Ground-state bootstrap of a triangle of quartic oscillators

On the whole of ℝ³, with ħ = 1, H = ½(p_x² + p_y² + p_z²) + V and
  V = 0.5(x² + y² + z²) + 0.5(x⁴ + y⁴ + z⁴) + 0.25(y − z)⁴ + [(x² − y²)² + (x² − z²)²].
Bound the ground energy E₀ on both sides.

Bounds, including derived ones, are rounded outwards (lower ones down, upper ones up). Widths, growth factors and percentages come from the printed numbers, and keep two significant digits.

Expanded, V = 2.5x⁴ − 2x²y² − 2x²z² + 1.75y⁴ − y³z + 1.5y²z² − yz³ + 1.75z⁴ + 0.5x² + 0.5y² + 0.5z². The ground state is invariant under x → −x, (y, z) → (−y, −z) and (y, z) → (z, y). The partial derivatives of V are
  V_x = 10x³ − 4xy² − 4xz² + x
  V_y = −4x²y + 7y³ − 3y²z + 3yz² − z³ + y
  V_z = −4x²z − y³ + 3y²z − 3yz² + 7z³ + z
Stationarity, ⟨[H, O]⟩ = 0, gives
  O = xp_x: ⟨p_x²⟩ = 10⟨x⁴⟩ − 4⟨x²y²⟩ − 4⟨x²z²⟩ + ⟨x²⟩
  O = yp_y: ⟨p_y²⟩ = −4⟨x²y²⟩ + 7⟨y⁴⟩ − 3⟨y³z⟩ + 3⟨y²z²⟩ − ⟨yz³⟩ + ⟨y²⟩
So E₀ = ⟨ε⟩, with ε = 7.5x⁴ − 6x²y² − 6x²z² + 5.25y⁴ − 3y³z + 4.5y²z² − 3yz³ + 5.25z⁴ + x² + y² + z².

Every state has ⟨O†O⟩ ≥ 0, and the ground state also has ⟨O†[H, O]⟩ ≥ 0, as O cannot lower its energy. For O = ∂_x + W, with a polynomial W, these are ⟨P⟩ ≥ 0 and ⟨N⟩ ≥ 0, where
  P = xV_x + W² − W_x, N = ½V_xx − 2WV_x + 0.5|∇W|², and likewise in the other variables.

From below:
  O = ∂_x + 1.4x: P₁ = 10x⁴ − 4x²y² − 4x²z² + 2.96x² − 1.4
  O = ∂_y + 1.6y − 0.2z: P₂ = −4x²y² + 7y⁴ − 3y³z + 3y²z² − yz³ + 3.56y² − 0.64yz + 0.04z² − 1.6
  O = ∂_z − 0.2y + 1.6z: P₃ = −4x²z² − y³z + 3y²z² − 3yz³ + 7z⁴ + 0.04y² − 0.64yz + 3.56z² − 1.6
  ε − 0.5P₁ − 0.5P₂ − 0.5P₃ = 2.5x⁴ − 2x²y² − 2x²z² + 1.75y⁴ − y³z + 1.5y²z² − yz³ + 1.75z⁴ − 0.48x² − 0.8y² + 0.64yz − 0.8z² + 2.3
This equals 1.92 + vᵀGv, where the positive pivots of G's Gaussian elimination show that it is a sum of squares:
  v = (z², yz, y², x², 1), G = [1.75, −0.5, 0.57, −1, −0.4; −0.5, 0.36, −0.5, 0, 0.32; 0.57, −0.5, 1.75, −1, −0.4; −1, 0, −1, 2.5, −0.24; −0.4, 0.32, −0.4, −0.24, 0.38], pivots ≈ 1.8, 0.22, 1.0, 0.35, 0.032
Hence E₀ ≥ 1.92.

From above:
  O = ∂_x + 4x: N₄ = −80x⁴ + 32x²y² + 32x²z² + 7x² − 2y² − 2z² + 8.5
  O = ∂_y + 3.3y + 0.2z: N₅ = 26.4x²y² + 1.6x²yz − 46.2y⁴ + 17y³z − 18.6y²z² + 5.4yz³ + 0.4z⁴ − 2x² + 3.9y² − 3.4yz + 1.5z² + 5.965
  O = ∂_z + 0.2y + 3.3z: N₆ = 1.6x²yz + 26.4x²z² + 0.4y⁴ + 5.4y³z − 18.6y²z² + 17yz³ − 46.2z⁴ − 2x² + 1.5y² − 3.4yz + 3.9z² + 5.965
  −ε − 0.14N₄ − 0.17N₅ − 0.17N₆ = 3.7x⁴ − 2.968x²y² − 0.544x²yz − 2.968x²z² + 2.536y⁴ − 0.808y³z + 1.824y²z² − 0.808yz³ + 2.536z⁴ − 1.3x² − 1.638y² + 1.156yz − 1.638z² − 3.2181
This equals −4.5 + vᵀGv:
  v = (z², yz, y², x², 1), G = [2.536, −0.404, 0.76, −1.484, −0.819; −0.404, 0.304, −0.404, −0.272, 0.578; 0.76, −0.404, 2.536, −1.484, −0.819; −1.484, −0.272, −1.484, 3.7, −0.65; −0.819, 0.578, −0.819, −0.65, 1.2819], pivots ≈ 2.5, 0.24, 2.0, 0.39, 0.060
Hence E₀ ≤ 4.5.

Give weight 1 to x, y and z and weight 2 to each momentum. Both conditions, for all O up to a total weight, and stationarity, for products of two such O, form a semidefinite program in the moments. Its least and greatest ⟨H⟩ bound E₀, and its duals are checked exactly. The width between the bounds is relative to the zero-point energy, E₀ − min V ≈ 2.71.

constraints | free moments | lower | upper | width | seconds
⟨V⟩ with position moments only | 9 | 0 | none | — | 0.03
weight 2, without ⟨O†[H, O]⟩ ≥ 0 | 9 | 1.95 | none | — | 0.03
weight 2 (13 operators) | 9 | 1.95 | 4.38 | 0.90 | 0.1
weight 3 (32 operators) | 22 | 2.7024 | 2.804 | 0.037 | 0.2
weight 4 (71 operators) | 43 | 2.71064 | 2.7128 | 8.0×10⁻⁴ | 0.6
weight 5 (140 operators) | 81 | 2.71076794 | 2.7107751 | 2.6×10⁻⁶ | 2
weight 6 (259 operators) | 137 | 2.71076883 | 2.71076889 | 2.2×10⁻⁸ | 16

Trial states give E₀ ≤ 2.736 (Hartree product) and E₀ ≤ 2.71076886 (24 oscillator states a variable). The bootstrap's upper bound passes the first at weight 4.

With constraints left out at weight 4, each bound's distance from the opposite end of the best interval, [2.71076883, 2.71076886], grows by the factor in brackets:

restriction | lower | upper
momenta appear in no product | 2.690 (×160) | 4.26 (×760)
no O above weight 2 mixes three variables | 2.71062 (×1.2) | 2.7130 (×1.1)
⟨O†O⟩ only without momenta | 2.13 (×4500) | 2.93 (×110)
⟨O†[H, O]⟩ ≥ 0 only to weight 3, stationarity kept | 2.7024 (×65) | 2.804 (×46)
no O of weight 4 acts on x | 2.7058 (×39) | 2.763 (×26)

The same constraints bound other means. The further columns are uncertified.

mean of | certified at weight 4 | a loose optimum at weight 2, without ⟨O†[H, O]⟩ ≥ 0 | Hartree product state
x² | [0.2251, 0.2264] | 0.36 | 0.22
y² | [0.23065, 0.23131] | 0.32 | 0.22
x²y² | [0.05538, 0.05595] | 0.12 | 0.050
yz | [0.02639, 0.02693] | 0.040 | 0 within 10⁻⁴
x⁴ | [0.13638, 0.13674] | 0.13 | 0.13
p_x² | [1.1451, 1.1472] | 0.70 | 1.15

The variance of y is at least 0.23, so the dipole sum rule makes its polarizability at least 4 × 0.23² ≥ 0.211. A Gaussian with variances 0.21, 0.22 and 0.22 gives E₀ ≤ 2.7834, above the best upper bound by 2.7% of the zero-point energy. The harmonic approximation min V + ½Σω, with min V ≈ 0 and ω ≈ 1, 1, 1, gives 1.5, which is provably too low.